6 + 8 unequal charges on the sphere S⁴ with the Coulomb repulsion 1/r

14 classical particles lie on the unit sphere in ℝ⁵: 6 of kind A with charge q = 1 and 8 of kind B with charge q = 6. A pair at chord distance r has the energy qq′ times 1/r. Enclose the lowest total energy E₀.

Bounds are rounded outwards (lower ones down, upper ones up). Unless stated otherwise, gaps come from the printed bounds.

With t = x·y = 1 − r²/2, two unit charges have f(t) = 1/(2 − 2t)^(1/2). The zonal polynomials of S⁴ are P₁ = t, P₂ = (5t² − 1)/4, P₃ = (7t³ − 3t)/4, P₄ = (21t⁴ − 14t² + 1)/8, … By the addition theorem, Σ_ij z_i z_j P_k(t_ij) ≥ 0 for any weights z.

First take z = q. Then any h = Σ c_k P_k ≤ f with c₁, c₂, … ≥ 0 gives E₀ ≥ [2916c₀ − 294h(1)]/2, as Σq = 54 and Σq² = 294. That is the Delsarte–Yudin problem for M = 486/49 ≈ 9.918 equal particles. If their low multipoles vanished, a particle's partners would have Σ t^j = M⟨t^j⟩ − 1, with the uniform average ⟨t^j⟩, that is −1, 0.9837, −1, … The best h of degree m touches f at the nodes t of their Gauss or Radau rule, with weights w, and proves 147 Σ w f. The table uses the unrounded t and w.
m | t (w) | f(t) | lower bound
1 | −0.112 (8.92) | 0.6705 | 879.0
2 | −1 (0.98), −0.002 (7.93) | 0.5000, 0.7064 | 896.22

A single h touches f at the same t for all pairs, whatever their charges. Instead give pairs of the kinds a and b their own h_ab = c_ab + Σ G_k[a, b] P_k ≤ f. If the matrices G_k are positive semidefinite, each multipole term T_k = ½ Σ_ij q_i q_j G_k[a_i, a_j] P_k(t_ij) is nonnegative, and E is a constant plus Σ_pairs qq′(f − h_ab) + Σ T_k. A certificate of degree 3, checked in interval arithmetic, is
h_AA = 0.75736 + 0.5081 P₁ + 0.39 P₂ + 0.3173 P₃
h_AB = 0.76142 + 0.4234 P₁ + 0.2282 P₂ + 0.073 P₃
h_BB = 0.74019 + 0.357 P₁ + 0.1336 P₂ + 0.0168 P₃
The G_k pass an exact positivity test, with determinants 0.0021, 2.9×10⁻⁵, 1.6×10⁻⁶. The constant is qq′c_ab for each pair, less ½q² Σ_k G_k[a, a] for each particle:
E₀ ≥ 15 × 0.75736 + 288 × 0.76142 + 1008 × 0.74019 − 3 × 1.2154 − 144 × 0.5074 = 900.04908.

Semidefinite programs give the best certificates. The middle columns are the dual optimum's nearest shell with at least 0.05 partners, as t (partners), and are uncertified.
degree | A around A | A around B | B around B | lower bound | seconds
1 | 0.064 (5) | −0.032 (6) | −0.138 (7) | 879.7 | 0.07
2 | 0.301 (5) | 0.141 (4.94) | −0.053 (6.41) | 897.58 | 0.1
3 | 0.622 (1.31) | 0.218 (4.61) | −0.054 (6.35) | 900.12 | 0.1
4 | 0.622 (1.31) | 0.218 (4.61) | −0.054 (6.35) | 900.12 | 0.2
7 | 0.634 (1.33) | 0.223 (4.51) | −0.053 (6.33) | 900.26 | 0.3
14 | 0.634 (1.33) | 0.223 (4.51) | −0.053 (6.33) | 900.26 | 0.6

The best of 800 numerical descents has its nearest pairs in these ranges (up to four in a row).
pairs | t (partners) | energy of all such pairs
A around A | 0.74 to 0.66 (2.33), 0.14 (1.33), −0.49 (1.33) | 14.26
A around B | 0.34 (0.5), 0.27 to 0.25 (0.75), 0.14 to 0.07 (2.5), 0.004 to −0.03 (0.75) | 206.17
B around B | 0.02 to −0.01 (4.25), −0.08 to −0.09 (1), −0.16 (1), −0.95 to −0.97 (0.75) | 681.05
So 900.26 ≤ E₀ ≤ 901.48. Relative to the correlation energy (the 147.3 saved over random positions), the gap is 3.6% with a single h of degree 2, and with matrices 15% at degree 1, 2.6% at 2, 0.92% at 3, 0.92% at 4, 0.83% at 7 and 0.83% at 14.

From unrounded values, the last gap comes from f − h on AA pairs (24%), f − h on BB pairs (21%), f − h on AB pairs (21%), T₅ (16%) and other terms, each no larger (18% in all). In the degree-14 certificate, the top eigenvectors of G₁, G₂, …, times the charges, weight a B 4.98, 3.53, 1.37 times as much as an A, against the charge ratio 6.